The anatomy of a DQG certificate for quartet BSi, (7e, 8o)

The bond length is set to 1.91 Å. H is the Coulomb Hamiltonian of 7 electrons in the 8 natural orbitals of a ⁴A₂ CASSCF/cc-pVDZ solution, with 6 inner orbitals (4 a₁, 1 b₁, 1 b₂) kept full. This finite model is defined by its integrals in double precision, and its lower bounds say nothing about the continuum.

Orbitals (C2v labels; main atomic weights):
1 (a₁): σ; Si 3s 52%, B 2s 29%
2 (a₁): mixed σ; Si 3p 39%, Si 3s 32%
3 (a₁): σ on B; B 2p 58%, B 2s 25%
4 (b₁), 5 (b₂): π; Si 3p 55%, B 2p 44%
6 (b₁), 7 (b₂): π*; B 2p 52%, Si 3p 45%
8 (a₁): σ*; Si 3p 41%, B 2p 25%, B 2s 16%

The determinant Φ with occupations |22111000⟩ and unpaired spins up lies at −313.4564 hartree. E is H's lowest quartet eigenvalue, in millihartree (mEh) from there, and −E will be called the correlation energy. Which spin and symmetry blocks of the D, Q and G conditions carry the lower bound, and which squares hold its slack?

Energy bounds are rounded outwards (lower ones down, upper ones up). The gaps and percentages that follow come from the printed numbers, except the channels' shares in Φ and Ψ, which are rounded to add up to 100%.

⟨H⟩ is linear in the one- and two-electron density matrices (the moments), so its minimum under conditions that every state obeys is a lower bound, here certified in interval arithmetic. The minimizing moments are called the optimum. With annihilators a, occupations n = a†a and their total N, ⟨B†B⟩ ≥ 0 for any linear combination B of monomials aa (D), a†a† (Q) or a†a (G). For aaa (T1) or a†aa (T2), the three-electron terms cancel in ⟨B†B + BB†⟩ ≥ 0. T2′ is ⟨B†B + CC†⟩ ≥ 0, where C is of type a†aa and B adds single annihilators to it. The moments are averaged over the quartet (Φ's and Ψ's below, too), and obey the sum rules ⟨S²⟩ = 15/4 and ⟨X(N − 7)⟩ = 0 for X = 1 or a†a. So the 7 electrons form 6 singlet and 15 triplet pairs, and the 9 holes 21/2 and 51/2. The singlet operators are P(p,q) = (a_p↑a_q↓ + a_q↑a_p↓)/√2, P(p,p) = a_p↑a_p↓ and C(p,q) = (a†_p↑a_q↑ + a†_p↓a_q↓)/√2, and the triplets are represented by R(p,q) = a_p↑a_q↑ and M(p,q) = a†_p↑a_q↓. Each condition thus splits into a singlet and a triplet channel, which are matrices with a row for each operator.

Full CI (352 ⁴A₂ functions) gives a state Ψ with the leading weights |22111000⟩ 0.909, |21201100⟩ 0.011, |21210010⟩ 0.011, |22100110⟩ 0.0096, |20111020⟩ 0.0065, |20111200⟩ 0.0065 and occupations 1.973, 1.915, 1.011, 0.981, 0.981, 0.055, 0.055, 0.029. Another quartet lies only about 84 mEh higher, so an optimum may resemble a mixture of states more than Ψ. Ψ proves E ≤ −67.16 and is numerically exact, so a lower bound's gap to that is its own slack. DQG gives E ≥ −112.2 in 0.3 s, a gap of 45.04 mEh, or 67% of the correlation energy.

The multipliers found write H − L = Σ w B†B, with L the bound and w ≥ 0 in mEh, up to the sum rules and the spin average. So in Φ the squares add up to −L = 112.2 mEh. These are the largest, with the leading terms of each normalized B (all such details are uncertified).
block | terms of B that annihilate Φ | its other terms | w | ⟨B†B⟩ in Φ | product
G singlet A₁ | 0.40 C(4,6) − 0.40 C(5,7) − 0.35 C(1,2) + … | −0.24 C(3,3) + 0.19 C(6,4) − 0.19 C(7,5) + 0.14 C(3,2) + 0.12 C(2,2) + … | 842 | 0.055 | 46.3
D singlet A₁ | 0.63 P(8,8) + 0.50 P(6,6) + 0.50 P(7,7) + … | 0.19 P(2,2) + 0.11 P(1,1) − 0.06 P(1,3) + … | 195 | 0.048 | 9.36
Q singlet A₁ | 0.57 P†(1,1) − 0.49 P†(1,2) + 0.45 P†(2,2) + … | 0.11 P†(4,6) − 0.11 P†(5,7) + 0.09 P†(6,6) + 0.09 P†(7,7) + 0.08 P†(8,8) + … | 213 | 0.038 | 8.09
G singlet B₁ | 0.67 C(1,4) − 0.61 C(2,6) − 0.22 C(8,6) + … | −0.15 C(6,2) + 0.13 C(4,1) + 0.05 C(6,3) − 0.03 C(8,4) | 235 | 0.032 | 7.52
That is 64% of the sum.

In Ψ they add up to the gap, and the bound would be exact if every B annihilated Ψ. These are the largest there.
block | terms of B that annihilate Φ | its other terms | w | ⟨B†B⟩ in Ψ | product
G singlet A₁ | 0.40 C(4,6) − 0.40 C(5,7) − 0.35 C(1,2) + … | −0.24 C(3,3) + 0.19 C(6,4) − 0.19 C(7,5) + 0.14 C(3,2) + 0.12 C(2,2) + … | 842 | 0.0080 | 6.74
G triplet A₁ | 0.49 M(1,2) + 0.38 M(1,1) − 0.34 M(6,6) + … | 0.04 M(6,4) − 0.04 M(7,5) − 0.03 M(3,2) − 0.03 M(8,1) − 0.02 M(8,3) + … | 220 | 0.011 | 2.42
G singlet B₁ | 0.67 C(1,4) − 0.61 C(2,6) − 0.22 C(8,6) + … | −0.15 C(6,2) + 0.13 C(4,1) + 0.05 C(6,3) − 0.03 C(8,4) | 235 | 0.0094 | 2.21
G singlet B₂ | 0.67 C(1,5) + 0.61 C(2,7) + 0.22 C(8,7) + … | 0.15 C(7,2) + 0.13 C(5,1) − 0.05 C(7,3) − 0.03 C(8,5) | 235 | 0.0094 | 2.21
That is 30% of the sum.

Each channel's share of those two sums, over all its squares before rounding, and the bound without it:
channel | rows | in Φ | in Ψ | E ≥ without it | factor on the gap
D singlet | 36 | 18% | 16% | −133.3 | ×1.47
D triplet | 28 | < 1% | 7% | −114.1 | ×1.04
Q singlet | 36 | 13% | 14% | −128.3 | ×1.36
Q triplet | 28 | < 1% | < 1% | −112.2 | ×1.00
G singlet | 64 | 63% | 48% | −855 | ×17.5
G triplet | 64 | 6% | 15% | −124.6 | ×1.28

Without the G singlet, the optimum violates G, for example on orbitals 1 [σ], 2 [mixed σ], 5 [π] and 7 [π*]. Take B₁ = a†₅↑a₇↑ and B₂ = a†₂↑a₁↑.
rounded mean of | Ψ | optimum
B₁†B₁ = (1−n₅↑)n₇↑ = n₇↑ − n₅↑n₇↑ | 0.019 | 0.149
B₂†B₂ = n₁↑(1−n₂↑) = n₁↑ − n₁↑n₂↑ | 0.041 | 0.130
B₁†B₂ = a†₇↑a₅↑a†₂↑a₁↑ = a†₂↑a†₇↑a₅↑a₁↑ | −0.002 | −0.357
In the last column the cross term's size exceeds the Cauchy–Schwarz limit √(0.149×0.130) = 0.139. For B = B₁ + B₂, ⟨B†B⟩ = 0.149 + 0.130 − 2×0.357 = −0.435, against 0.056 in Ψ.

Without the D singlet, the optimum violates D, for example on orbitals 4 [π] and 6 [π*]. Take B₁ = a₄↓a₄↑ and B₂ = a₆↓a₆↑.
rounded mean of | Ψ | optimum
B₁†B₁ = n₄↑n₄↓ | 0.010 | 0.051
B₂†B₂ = n₆↑n₆↓ | 0.008 | 0.019
B₁†B₂ = a†₄↑a†₄↓a₆↓a₆↑ | 0.000 | −0.094
In the last column the cross term's size exceeds the Cauchy–Schwarz limit √(0.051×0.019) = 0.031. For B = B₁ + B₂, ⟨B†B⟩ = 0.051 + 0.019 − 2×0.094 = −0.118, against 0.018 in Ψ.

Without the Q singlet, the optimum violates Q, for example on orbitals 2 [mixed σ] and 3 [σ on B]. Take B₁ = a†₂↑a†₂↓ and B₂ = a†₃↑a†₃↓.
rounded mean of | Ψ | optimum
B₁†B₁ = (1−n₂↑)(1−n₂↓) = 1 − n₂↑ − n₂↓ + n₂↑n₂↓ | 0.016 | 0.018
B₂†B₂ = (1−n₃↑)(1−n₃↓) = 1 − n₃↑ − n₃↓ + n₃↑n₃↓ | 0.013 | 0.008
B₁†B₂ = a₂↓a₂↑a†₃↑a†₃↓ = a†₃↑a†₃↓a₂↓a₂↑ | −0.001 | −0.070
In the last column the cross term's size exceeds the Cauchy–Schwarz limit √(0.018×0.008) = 0.012. For B = B₁ + B₂, ⟨B†B⟩ = 0.018 + 0.008 − 2×0.070 = −0.114, against 0.027 in Ψ.

Without the G triplet, the optimum violates G, for example on orbitals 1 [σ] and 2 [mixed σ]. For B = a†₁↑a₂↓, B†B = (1−n₁↑)n₂↓ = n₂↓ − n₁↑n₂↓ has the mean 0.007 in Ψ, but −0.029 in that optimum.

Without the D triplet, the optimum violates D, for example on orbitals 4, 5 [π] and 6, 7 [π*]. Take B₁ = a₆↑a₄↑ and B₂ = a₇↑a₅↑.
rounded mean of | Ψ | optimum
B₁†B₁ = n₄↑n₆↑ | 0.009 | 0.002
B₂†B₂ = n₅↑n₇↑ | 0.009 | 0.002
B₁†B₂ = a†₄↑a†₆↑a₇↑a₅↑ | −0.002 | 0.007
In the last column the cross term's size exceeds the Cauchy–Schwarz limit √(0.002×0.002) = 0.002. For B = B₁ − B₂, ⟨B†B⟩ = 0.002 + 0.002 − 2×0.007 = −0.010, against 0.022 in Ψ.

Dropping a single symmetry block of G gives these lower bounds, and factors on the gap.
symmetry | rows | singlet | triplet
A₁ | 24 | −794 (×16.1) | −121.7 (×1.21)
A₂ | 8 | −117.4 (×1.12) | −112.2 (×1.00)
B₁ | 16 | −134.7 (×1.50) | −112.7 (×1.01)
B₂ | 16 | −134.7 (×1.50) | −112.7 (×1.01)

Adding three-index channels to DQG, one at a time:
added | rows | E ≥ | gap closed | seconds
T1 doublet | 168 | −93.1 | 42% | 0.6
T1 quartet | 56 | −111.6 | 1.3% | 0.3
T2′ doublet | 520 | −72.12 | 89% | 2.4
T2′ quartet | 224 | −103.3 | 20% | 0.5
all four | 968 | −72.05 | 89% | 3.3